11 repelling beads joined by 10 springs into a tree

Classical beads a to k move in a plane. Each of the springs ab, bc, bk, cd, ce, cf, cg, ch, ci, cj has the energy r²/2, and each of the 55 pairs of beads adds 1/r³, r being their distance. Springs can cross. Enclose the lowest energy E₀.

Bounds are rounded outwards (lower ones down, upper ones up), the best c down, and energies in other dimensions up. Unless stated otherwise, gaps come from the printed bounds.

For any w > 0, 1/r³ ≥ m(w) − wr²/2 with m = (5/2)(w/3)^(3/5), and equality at w = 3/r⁵. Giving each pair a weight w leaves Σ m(w) plus a quadratic form in the positions, with the matrix Ω = L − L(w), where L is the springs' graph Laplacian and L(w) that of the weights. So Ω ⪰ 0 proves E₀ ≥ Σ m(w).

Equal weights. The degrees are 1, 3, 8, 1, 1, 1, 1, 1, 1, 1, 1, and det(λ − L) = λ(λ − 1)⁷(λ³ − 13λ² + 37λ − 11). Its lowest nonzero root, 0.3359, must cover the eigenvalue 11w of L(w), so w = 0.03053 (rounded down) and E₀ ≥ 8.76.

Paths. There are 10, 31, 14 pairs at graph distances D = 1, 2, 3. Try w = c/D⁵. By Cauchy–Schwarz a pair's r² is at most D times the sum of r² along a shortest path, so it loads each spring there by c/D⁴, shared equally among such paths. The loads, divided by c, are
bc: 1 + 9/16 + 14/81 = 1.7353
cd ce cf cg ch ci cj: 1 + 7/16 + 2/81 = 1.4622
ab bk: 1 + 2/16 + 7/81 = 1.2114
Loads up to 1 keep Ω ⪰ 0, so c ≈ 0.5763. The unrounded c gives m ≈ 0.9290, 0.1161, 0.0344 and E₀ ≥ 13.37. Testing Ω directly allows c = 0.7175, for 15.25.

Free weights. E is convex in the Gram matrix of the beads, so its minimum in 10 dimensions is easy to find, and its unrounded distances give the best w, here rounded down.
pairs | D | r | w | m | r in 2D
ab bk | 1 | 1.325 | 0.733 | 1.0733 | 1.34
bc | 1 | 1.557 | 0.327 | 0.6613 | 2.09
cd ce cf cg ch ci cj | 1 | 1.438 | 0.488 | 0.8409 | 1.30–1.81
ac ck | 2 | 2.619 | 0.0243 | 0.1390 | 3.19
ak | 2 | 2.019 | 0.0893 | 0.3035 | 1.89
bd be bf bg bh bi bj | 2 | 2.302 | 0.0463 | 0.2047 | 1.41–3.87
de df dg dh di dj ef eg eh ei ej fg fh fi fj gh gi gj hi hj ij | 2 | 2.160 | 0.0638 | 0.2481 | 1.30–3.63
ad ae af ag ah ai aj dk ek fk gk hk ik jk | 3 | 3.190 | 0.00907 | 0.0770 | 2.07–4.92
Ω has the diagonal 0.09, 0.883, 4.208, 0.065, 0.065, 0.065, 0.065, 0.065, 0.065, 0.065, 0.09, and exact elimination finds only the positive pivots 0.09, 0.09, 0.191, 0.0008, 0.0008, 0.0008, 0.0007, 0.0007, 0.0006, 0.0003. So E₀ ≥ 16.99. Weights of 14 digits (0.01 s) give 17.00, and with the best of 150 descents in 2D,
17.00 ≤ E₀ ≤ 20.95.

Relative to the upper bound, the gap is 58% with equal weights, 36% with paths, 27% with the best c and 19% with free weights. The relaxed optimum spans 8 dimensions (numerically), with Σx² = 12.7, 2.33, 2.33, 2.33, 2.33, 2.33, 2.33, 2.04 along its principal axes. The trial has Σx² = 26.0, 11.9. Of the gap, from unrounded values, 0.7% is the quadratic form Ω, and the tangents lose 99.3%, led by the rows of de (57.5%), bd (18.3%) and cd (10.7%). The best energies found in 1D (43.25) and in 3D (17.96) obey the same bound.